Model of an ion on its first red and second blue sidebands: lowest level of a sector

A doublet (σz = ±1, σ₊ = σ₋† = |↑⟩⟨↓|) couples to an untruncated oscillator a. In units of a's quantum,
H = a†a + 0.5σz + 1.5(aσ₊ + a†σ₋) + 0.6(a†²σ₊ + a²σ₋).
Enclose the lowest energy E among the states that H connects to |0,↓⟩ (no quanta).

Bounds are rounded outwards (lower ones down, upper ones up). Gaps, misses and percentage errors come from the printed numbers.

aσ₊ annihilates |0,↓⟩, and a†²σ₊ and a†σ₋ alternately generate |0,↓⟩, |2,↑⟩, |3,↓⟩, |5,↑⟩, |6,↓⟩, …. In this chain d(n) = ⟨n|H|n⟩ and β(n) = ⟨n−1|H|n⟩², counting sites from 0.
|3j,↓⟩: d(2j) = 3j − 0.5, β(2j) = 2.25(3j).
|3j+2,↑⟩: d(2j+1) = (3j+2) + 0.5 = 3j + 2.5, β(2j+1) = 0.36(3j+2)(3j+1).
Thus d = −0.5, 2.5, 2.5, 5.5, 5.5, 8.5, 8.5, 11.5, … and β = 0, 0.72, 6.75, 7.2, 13.5, 20.16, 20.25, 39.6, ….

For any weight q > 0, a link can lower the energy by at most qψ(n)² + (β/q)ψ(n−1)², by a completed square. So H ≥ diag R, with R(n) = d(n) − q(n) − β(n+1)/q(n+1) and q(0) = 0. The weights q(2j) = 0.6(3j) and q(2j+1) = 0.9(3j+2) give
R(2j) = 3j − 0.5 − 0.6(3j) − 0.4(3j+1) = −0.9,
R(2j+1) = 3j + 2.5 − 0.9(3j+2) − 3.75 = 0.3j − 3.05.
So R = −0.9, −3.05, −0.9, −2.75, −0.9, … and E ≥ R(1) = −3.05.

Now keep sites 0 to 13 exact. For the tail, q(2j) = 0.5(3j) and q(2j+1) = 0.75(3j+2) give
R(2j) = 3j − 0.5 − 0.5(3j) − 0.48(3j+1) = 0.06j − 0.98,
R(2j+1) = 3j + 2.5 − 0.75(3j+2) − 4.5 = 0.75j − 3.5.
Beyond site 13, R(n) ≥ R(14) = −0.56 ≥ x = −1.525, so there the pivots of H − x, eliminated inwards by p(n) = d(n) − x − β(n+1)/p(n+1), are at least q(n). From q(14) = 10.5, rounding down:
p(13): 22.025 − 47.25/10.5 → 17.525
p(12): 19.025 − 136.8/17.525 → 11.219
p(11): 19.025 − 40.5/11.219 → 15.415
p(10): 16.025 − 97.92/15.415 → 9.672
p(9): 16.025 − 33.75/9.672 → 12.535
p(8): 13.025 − 65.52/12.535 → 7.798
p(7): 13.025 − 27/7.798 → 9.562
p(6): 10.025 − 39.6/9.562 → 5.883
p(5): 10.025 − 20.25/5.883 → 6.582
p(4): 7.025 − 20.16/6.582 → 3.962
p(3): 7.025 − 13.5/3.962 → 3.617
p(2): 4.025 − 7.2/3.617 → 2.034
p(1): 4.025 − 6.75/2.034 → 0.706
p(0): 1.025 − 0.72/0.706 → 0.005
All are positive, so E ≥ −1.525. The state ψ = (32, −39, 50, −37, 34, −23, 18, −12, 8, −5, 3, −2, 1) has Σψ² = 8670 and Σdψ² = −512 + 3802.5 + 6250 + 7529.5 + 6358 + 4496.5 + 2754 + 1656 + 736 + 362.5 + 130.5 + 70 + 17.5 = 33651, and the links subtract 2(Σ|ψ(n−1)ψ(n)|√β(n)) ≥ 46853.4, so ⟨H⟩ ≤ (33651 − 46853.4)/8670 ≤ −1.522.

The coupling lowers the level by S = d(0) − E ≈ 1.02. Each row is a separate certificate, whose pivots keep more digits than the worked ones.
last site kept | lower (pivots) | upper (chain cut there) | gap/S | time
1 | −2.75 (tail) | −0.72 | 2.0 | 3 ms
4 | −2.00 (tail) | −1.30 | 0.69 | 4 ms
7 | −1.546 | −1.492 | 0.053 | 5 ms
11 | −1.5245 | −1.5229 | 0.0016 | 4 ms
15 | −1.523937 | −1.523917 | 2.0e-5 | 4 ms
20 | −1.523931018 | −1.523930950 | 6.7e-8 | 5 ms
(tail): set by the least R further out.

The bound −3.05 misses by 150% of S, of which 89% is ⟨R⟩ − R(1) and 11% the dropped squares. Uncertified, ⟨a†a⟩ ≈ 3.97 and ⟨σz⟩ ≈ −0.172.

Second-order perturbation theory about site 0 gives −0.5 − 0.72/3 ≈ −0.740, which is too high by 77% of S. Fourth order adds (0.72/3²)(0.72/3 − 6.75/3) ≈ −0.161, and the sum, −0.901, is too high by 61% of S.